A ladder of bounds on the lowest ¹A′, ³A′ and ³A″ levels of He₂H³⁺ (triangle with sides R and 3R/2 at 60°, R = 1.25 bohr)

Two electrons move in the continuum around fixed nuclei: He(1) is a distance R from He(2) and H is 3R/2 from it, at an angle of 60°, where R = 1.25. In atomic units Ĥ = h₁ + h₂ + 1/r₁₂, with h = −∇²/2 − 2/r_He(1) − 2/r_He(2) − 1/r_H. Energies omit the nuclear repulsion, 4/1.25 + 2/1.654 + 2/1.875 ≈ 5.476. The point group is Cs, with He(1) at (0.65, 0, 0), He(2) at (−0.43, −0.63, 0) and H at (−0.43, 1.25, 0). In each of the sectors ¹A′ (totally symmetric), ³A′ and ³A″ (transforming like z), the levels are E₀ ≤ E₁ ≤ …, with each multiplet counted once. Enclose E₀.

Bounds are rounded outwards (lower ones and ρ down, upper ones up). Percentage gaps come from the printed numbers.

The simplest bound unites the centres. With the hydrogen-like g_A = −∇²/2 − 5/r_A, h = (2/5)g_He(1) + (2/5)g_He(2) + (1/5)g_H, so dropping the repulsion and filling each g's shells gives at least −25 for singlets (1s²) and −15.625 for triplets (1s 2s). The states of h below −0.9 are counted by the eigenvalues above 1 of its Birman–Schwinger kernel. Expanding that in 1518 Sturmians, with a bound on the rest, shows that eigenvalue number 15 is at most 0.964, so there are only 14: 10×a′ + 4×a″. Gaussian orbitals |i⟩ approximate those, and 5×a′ + 3×a″ more allow for correlation. Bounds on their residuals prove h ≥ Σ eᵢ|i⟩⟨i| − 0.9(1 − P), where P projects on all 22. These are the main ones used below, with their radius about the centre of charge, their mean inverse distance from each kind of centre (which shows where they sit) and their e:

orbital | √⟨r²⟩ | ⟨1/r_He(1)⟩ | ⟨1/r_He(2)⟩ | ⟨1/r_H⟩ | e
1a′ | 0.910 | 1.55 | 1.46 | 0.62 | −4.575
2a′ | 1.14 | 1.42 | 1.53 | 0.56 | −3.323
3a′ | 1.51 | 0.75 | 0.66 | 1.21 | −2.540
1a″ | 1.61 | 0.74 | 0.72 | 0.54 | −2.140
4a′ | 2.2 | 0.66 | 0.61 | 0.46 | −1.796
5a′ | 2.2 | 0.54 | 0.64 | 0.61 | −1.505
2a″ | 2.4 | 0.49 | 0.52 | 0.45 | −1.313
3a″ | 2.5 | 0.49 | 0.46 | 0.47 | −1.276
4a″ | 3.4 | 0.39 | 0.39 | 0.32 | −1.082

¹A′ has 15·16/2 (a′⊗a′) + 7·8/2 (a″⊗a″) = 148 configurations. ³A′ has 15·14/2 (a′⊗a′) + 7·6/2 (a″⊗a″) = 126 configurations. ³A″ has 15·7 (a′⊗a″) = 105 configurations. Without repulsion a configuration has its bare energy, the sum of its e. A state with an electron outside P is only known to lie above −4.575 − 0.9 = −5.475, a ceiling on every bound from these orbitals. Bazley's projection restores part of the repulsion: by Cauchy–Schwarz, 1/r₁₂ is at least the operator that is (Q r₁₂ Q)⁻¹ on a set Q of configurations and 0 elsewhere, so that replacement lowers every level.

Alone in Q, a configuration is lifted by 1/⟨r₁₂⟩, which is less than its true ⟨1/r₁₂⟩, while the others stay at their bare energies. The lowest few are:

sector | configuration | bare | ⟨r₁₂⟩ | bare + 1/⟨r₁₂⟩ | ⟨1/r₁₂⟩
¹A′ | (1a′)² | −4.575 − 4.575 = −9.150 | 1.120 | −8.26 | 1.18
¹A′ | 1a′ 2a′ | −4.575 − 3.323 = −7.898 | 0.9977 | −6.90 | 1.36
¹A′ | 1a′ 3a′ | −4.575 − 2.540 = −7.115 | 1.644 | −6.51 | 0.782
¹A′ | (2a′)² | −3.323 − 3.323 = −6.646 | 1.399 | −5.93 | 1.03
³A′ | 1a′ 2a′ | −4.575 − 3.323 = −7.898 | 1.562 | −7.26 | 0.729
³A′ | 1a′ 3a′ | −4.575 − 2.540 = −7.115 | 1.837 | −6.57 | 0.625
³A′ | 1a′ 4a′ | −4.575 − 1.796 = −6.371 | 2.161 | −5.91 | 0.541
³A′ | 1a′ 5a′ | −4.575 − 1.505 = −6.080 | 2.247 | −5.63 | 0.529
³A″ | 1a′ 1a″ | −4.575 − 2.140 = −6.715 | 1.794 | −6.16 | 0.651
³A″ | 1a′ 2a″ | −4.575 − 1.313 = −5.888 | 2.419 | −5.47 | 0.487
³A″ | 1a′ 3a″ | −4.575 − 1.276 = −5.851 | 2.522 | −5.45 | 0.464
³A″ | 1a′ 4a″ | −4.575 − 1.082 = −5.657 | 3.311 | −5.35 | 0.371

With Q made of all configurations of the lowest orbitals (13 s in all), each sector's first two levels are bounded as follows:

orbitals | size of Q in ¹A′ | E₀ ≥ | E₁ ≥ | size of Q in ³A′ | E₀ ≥ | E₁ ≥ | size of Q in ³A″ | E₀ ≥ | E₁ ≥
1 | 1 | −8.258 | −7.898 | 0 | −7.898 | −7.115 | 0 | −6.715 | −5.888
2 | 3 | −8.225 | −7.115 | 1 | −7.258 | −7.115 | 0 | −6.715 | −5.888
3 | 6 | −8.217 | −6.893 | 3 | −7.257 | −6.571 | 0 | −6.715 | −5.888
4 | 7 | −8.213 | −6.893 | 3 | −7.257 | −6.571 | 3 | −6.157 | −5.888
6 | 16 | −8.193 | −6.883 | 10 | −7.245 | −6.560 | 5 | −6.151 | −5.888
9 | 31 | −8.190 | −6.859 | 22 | −7.238 | −6.557 | 14 | −6.146 | −5.851
14 | 65 | −8.181 | −6.853 | 51 | −7.234 | −6.545 | 40 | −6.131 | ceiling
18 | 106 | −8.168 | −6.812 | 88 | −7.218 | −6.538 | 65 | −6.128 | ceiling
22 | 148 | −8.131 | −6.767 | 126 | −7.202 | −6.532 | 105 | −6.109 | ceiling

For a normalized ψ of K symmetrized correlated Gaussians, λ = ⟨Ĥ⟩ is an upper bound and r = (Ĥ − λ)ψ is the residual. If λ < ρ ≤ E₁, then (Ĥ − E₀)(Ĥ − ρ) ≥ 0, which gives Temple's E₀ ≥ λ − ‖r‖²/(ρ − λ). Even with half its kinetic energy, h is certified to stay above −6.7. So with T the electrons' kinetic energy and any s > 0, Ĥ + c ≥ (T + s)/2 for c = 13.4 + s/2. Dividing the product by Ĥ + c discounts the residual's short wavelengths, and gives the weighted bound E₀ ≥ λ − μ(ρ + c)/(ρ − λ) for a certified μ ≥ 2⟨r|(T + s)⁻¹|r⟩. Both norms are rounded up far enough to cover the rounding of λ.

¹A′ has ρ = −6.767, s = 2 and c = 14.4:

K | λ | ‖r‖² | μ | Temple's bound | weighted bound | seconds
4 | −7.970 | 8.31 | 0.221 | −14.88 | −9.373 | 0.3
8 | −8.036 | 4.49 | 0.0802 | −11.58 | −8.519 | 0.5
16 | −8.067 | 3.71 | 0.0217 | −10.93 | −8.195 | 1.2
32 | −8.0746 | 1.82 | 0.00444 | −9.47 | −8.1006 | 2.4
64 | −8.07615 | 0.761 | 0.000689 | −8.658 | −8.08017 | 5.6
128 | −8.076378 | 0.355 | 7.46×10⁻⁵ | −8.348 | −8.076813 | 15
256 | −8.0764012 | 0.112 | 9.82×10⁻⁶ | −8.1620 | −8.0764585 | 48

In the last row ρ − λ = 1.3094012, so the weighted bound subtracts 9.82×10⁻⁶·7.633/1.3094012 ≤ 0.0000573.

³A′ has ρ = −6.532, s = 2 and c = 14.4:

K | λ | ‖r‖² | μ | Temple's bound | weighted bound | seconds
4 | −7.073 | 8.74 | 0.204 | −23.3 | −10.040 | 0.2
8 | −7.149 | 7.17 | 0.0759 | −18.8 | −8.117 | 0.5
16 | −7.177 | 3.63 | 0.0201 | −12.81 | −7.423 | 0.9
32 | −7.1849 | 2.00 | 0.00372 | −10.25 | −7.2298 | 2.3
64 | −7.18630 | 0.891 | 0.000599 | −8.55 | −7.19351 | 5.6
128 | −7.186504 | 0.432 | 7.79×10⁻⁵ | −7.847 | −7.187441 | 15
256 | −7.186528 | 0.119 | 1.11×10⁻⁵ | −7.369 | −7.186662 | 47

In the last row ρ − λ = 0.654528, so the weighted bound subtracts 1.11×10⁻⁵·7.868/0.654528 ≤ 0.000134.

³A″ has ρ = −5.475, s = 5 and c = 15.9:

K | λ | ‖r‖² | μ | Temple's bound | weighted bound | seconds
4 | −6.018 | 4.42 | 0.108 | −14.16 | −8.092 | 0.4
8 | −6.072 | 3.38 | 0.0376 | −11.74 | −6.729 | 0.9
16 | −6.090 | 1.62 | 0.00955 | −8.73 | −6.252 | 1.8
32 | −6.0952 | 1.07 | 0.00227 | −7.83 | −6.1334 | 3.7
64 | −6.09615 | 0.552 | 0.000564 | −6.985 | −6.10562 | 7.8
128 | −6.09636 | 0.175 | 0.000130 | −6.379 | −6.09855 | 21
256 | −6.096406 | 0.122 | 3.11×10⁻⁵ | −6.293 | −6.096928 | 73

In the last row ρ − λ = 0.621406, so the weighted bound subtracts 3.11×10⁻⁵·10.425/0.621406 ≤ 0.000522.

Here are the lower bounds together. In brackets is each one's gap to the best upper bound, relative to the ionization energy (the ion's ground energy, from a separate trial function, less this level's upper bound: −4.574 + 8.076 = 3.502 for ¹A′, −4.574 + 7.186 = 2.612 for ³A′, −4.574 + 6.096 = 1.522 for ³A″).

method | ¹A′ | ³A′ | ³A″
united centres | −25 (483%) | −15.625 (323%) | −15.625 (626%)
bare | −9.150 (31%) | −7.898 (27%) | −6.715 (41%)
Bazley, one configuration | −8.258 (5.2%) | −7.258 (2.7%) | −6.158 (4.0%)
Bazley, 22 orbitals | −8.131 (1.6%) | −7.202 (0.59%) | −6.109 (0.83%)
Temple | −8.1620 (2.4%) | −7.369 (7.0%) | −6.293 (13%)
weighted | −8.0764585 (0.0016%) | −7.186662 (0.0051%) | −6.096928 (0.034%)
E₀ ∈ | [−8.0764585, −8.0764012] | [−7.186662, −7.186528] | [−6.096928, −6.096406]

³A′ − ¹A′ is in [0.8897392, 0.8899305], and the first row whose bound on ³A′ proves that order is "bare". ³A″ − ¹A′ is in [1.9794732, 1.9800525], and the first row whose bound on ³A″ proves that order is "bare". Adding at least 5.476 for the centres puts ¹A′ above −2.601, at least 1.399 above separated ground-state He⁺ + He⁺ + H⁺ (−2 − 2 = −4). Adding at least 5.476 for the centres puts ³A′ above −1.711, at least 2.289 above separated ground-state He⁺ + He⁺ + H⁺. The lowest triplet is ³A′, as the same methods give ³A″ ≥ −6.096928. The last trial functions have these means, which are not bounds (Σ runs over the electrons, and equivalent centres are averaged):

state | kinetic energy | r₁₂ | 1/r₁₂ | Σ1/r_He(1) | Σ1/r_He(2) | Σ1/r_H
¹A′ | 3.720 | 1.29 | 0.978 | 2.936 | 2.830 | 1.244
³A′ | 4.875 | 1.65 | 0.688 | 2.879 | 2.907 | 1.176
³A″ | 3.039 | 2.00 | 0.583 | 2.190 | 2.101 | 1.137